Counting the levels of the Haken exciton potential

In the continuum in three dimensions, H = −½∇² + V(r) in atomic units, with V(r) = −(1 + 0.25(e^(−2r) + e^(−4r)))/r. For E = −0.0053, −0.009 and −0.021, limit the number N(ℓ) of levels below E with angular momentum ℓ, and the total Σ(2ℓ + 1)N(ℓ).

Limits and their constants are rounded outwards to the digits shown (lower ones down, upper ones up), before being turned into whole counts. The tables' limits and the percentages come from the printed numbers.

In t = ln r, N(ℓ) counts the levels of −d²/dt² − q below −λ², where λ = ℓ + ½ and q = r²(E − V)/0.5. At E = −0.0053, q = r(2 − 0.0106r + 0.5e^(−2r) + 0.5e^(−4r)), which peaks at r ≈ 94 and vanishes at 189. As q ≤ 94.34 ≤ 10.5², only ℓ ≤ 9 can count (Hardy). Each nodal interval needs its own share of ∫q₊^p dt, where q₊ = max(q, 0) (Bargmann for p = 1, otherwise Glaser–Martin–Grosse–Thirring):
∫q₊ dt ≈ 189.05, times 1/2, gives N ≤ 94.53/λ
∫q₊² dt ≈ 11867, times 3/16, gives N ≤ 2226/λ³
∫q₊⁴ dt ≈ 7.2420×10⁷, times 945/8192, gives N ≤ 8355000/λ⁷
∫√q₊ dt ≈ 30.865, times 2/π, gives N ≤ 19.65, as V is monotonic (Calogero–Cohn)
Solvable wells in t, with y ∝ r^b, give both limits. Morse's c + A(2y − y²) has ⌈(√A − √(λ² − c))/|b| − ½⌉ levels. A negative count means none. Interval arithmetic proves:
(a) Aimed at ℓ = 0, y = r/94 allows q ≥ 94(2y − y²), so N ≥ ⌈9.195 − λ⌉.
(b) Aimed at ℓ = 6, y = r/94 allows q ≤ 3.39 + 91(2y − y²), so N ≤ ⌈9.040 − √(λ² − 3.39)⌉ for λ² > 3.39.
(c) Aimed at ℓ = 0, y = r/100 allows q ≤ 0.14 + 100(2y − y²), so N ≤ ⌈9.500 − √(λ² − 0.14)⌉.
The table has the three integral limits that depend on λ, which are to be rounded down, and the lettered ones, which are to be rounded up. Then come the range that all the limits prove, Calogero and Cohn's included, and the true N from a validated node count.
ℓ | p=1 | p=2 | p=4 | (a) | (b) | (c) | proved | N
0 | 189.1 | 17900 | 1070000000 | 8.69 | none | 9.17 | 9–10 | 9
1 | 63.1 | 660 | 489000 | 7.69 | none | 8.05 | 8–9 | 8
2 | 37.9 | 143 | 13700 | 6.69 | 7.35 | 7.03 | 7–8 | 7
3 | 27.1 | 51.92 | 1300 | 5.69 | 6.07 | 6.03 | 6–7 | 6
4 | 21.1 | 24.5 | 224 | 4.69 | 4.94 | 5.02 | 5 | 5
5 | 17.2 | 13.4 | 54.9 | 3.69 | 3.86 | 4.02 | 4 | 4
6 | 14.6 | 8.11 | 17.1 | 2.69 | 2.81 | 3.02 | 3 | 3
7 | 12.7 | 5.28 | 6.26 | 1.69 | 1.77 | 2.01 | 2 | 2
8 | 11.2 | 3.63 | 2.61 | 0.69 | 0.75 | 1.01 | 1 | 1
9 | 9.96 | 2.60 | 1.20 | −0.31 | −0.27 | 0.01 | 0 | 0
The total, 285, is bracketed by 9 + 24 + 35 + 42 + 45 + 44 + 39 + 30 + 17 = 285 and 10 + 27 + 40 + 49 + 45 + 44 + 39 + 30 + 17 = 301. For ℓ ≤ 9, Bargmann alone allows 1848, and all the integrals 850. Numerically, as λ rises from ½, N drops at λ ≈ 1.23, 2.21, 3.21, 4.21, 5.21, 6.21, 7.21, 8.21 and 9.21. These have Σλ ≈ 46.91 and Σλ³ ≈ 2211, which are 50% and 99% of their Lieb–Thirring limits, 94.53 and 2226.

At E = −0.009, q = r(2 − 0.018r + 0.5e^(−2r) + 0.5e^(−4r)), which peaks at r ≈ 56 and vanishes at 111. As q ≤ 55.56 ≤ 7.5², only ℓ ≤ 6 can count. The integrals are about 111.49, 4115.88, 8709500 and 23.767, so N ≤ 55.75/λ, 771.73/λ³, 1005000/λ⁷ and 15.14.
(a) Aimed at ℓ = 4, y = r/56 allows q ≥ −1.82 + 57(2y − y²), so N ≥ ⌈7.049 − √(λ² + 1.82)⌉.
(b) Aimed at ℓ = 0, y = r/51 allows q ≥ 51(2y − y²), so N ≥ ⌈6.641 − λ⌉.
(c) Aimed at ℓ = 4, y = r/56 allows q ≤ 0.7 + 55(2y − y²), so N ≤ ⌈6.917 − √(λ² − 0.7)⌉ for λ² > 0.7.
(d) Aimed at ℓ = 0, y = r/60 allows q ≤ 0.18 + 59(2y − y²), so N ≤ ⌈7.182 − √(λ² − 0.18)⌉.
ℓ | p=1 | p=2 | p=4 | (a) | (b) | (c) | (d) | proved | N
0 | 111.5 | 6180 | 129000000 | 5.61 | 6.14 | none | 6.92 | 7 | 7
1 | 37.2 | 229 | 58900 | 5.03 | 5.14 | 5.68 | 5.75 | 6 | 6
2 | 22.3 | 49.4 | 1650 | 4.20 | 4.14 | 4.57 | 4.72 | 5 | 5
3 | 15.93 | 17.9996 | 157 | 3.29 | 3.14 | 3.52 | 3.71 | 4 | 4
4 | 12.4 | 8.47 | 26.9 | 2.35 | 2.14 | 2.50 | 2.71 | 3 | 3
5 | 10.2 | 4.64 | 6.61 | 1.38 | 1.14 | 1.49 | 1.70 | 2 | 2
6 | 8.58 | 2.82 | 2.06 | 0.41 | 0.14 | 0.48 | 0.70 | 1 | 1
The total is exactly 7 + 18 + 25 + 28 + 27 + 22 + 13 = 140.

At E = −0.021, q = r(2 − 0.042r + 0.5e^(−2r) + 0.5e^(−4r)), which peaks at r ≈ 24 and vanishes at 47.6. As q ≤ 23.81 ≤ 5.5², only ℓ ≤ 4 can count. The integrals are about 47.99405, 756.50, 293830 and 15.681, so N ≤ 23.998/λ, 141.9/λ³, 33900/λ⁷ and 9.99.
(a) Aimed at ℓ = 3, y = r/24 allows q ≥ −1.24 + 25(2y − y²), so N ≥ ⌈4.500 − √(λ² + 1.24)⌉.
(b) Aimed at ℓ = 0, y = r/22 allows q ≥ 22(2y − y²), so N ≥ ⌈4.190 − λ⌉.
(c) Aimed at ℓ = 0, y = r/24 allows q ≤ 0.14 + 24(2y − y²), so N ≤ ⌈4.399 − √(λ² − 0.14)⌉.
ℓ | p=1 | p=2 | p=4 | (a) | (b) | (c) | proved | N
0 | 47.996 | 1140 | 4340000 | 3.27 | 3.69 | 4.07 | 4–5 | 4
1 | 15.999 | 42.1 | 1990 | 2.63 | 2.69 | 2.95 | 3 | 3
2 | 9.60 | 9.09 | 55.6 | 1.76 | 1.69 | 1.93 | 2 | 2
3 | 6.86 | 3.31 | 5.27 | 0.82 | 0.69 | 0.92 | 1 | 1
4 | 5.34 | 1.56 | 0.91 | −0.14 | −0.31 | −0.08 | 0 | 0
The total, 30, is bracketed by 4 + 9 + 10 + 7 = 30 and 5 + 9 + 10 + 7 = 31.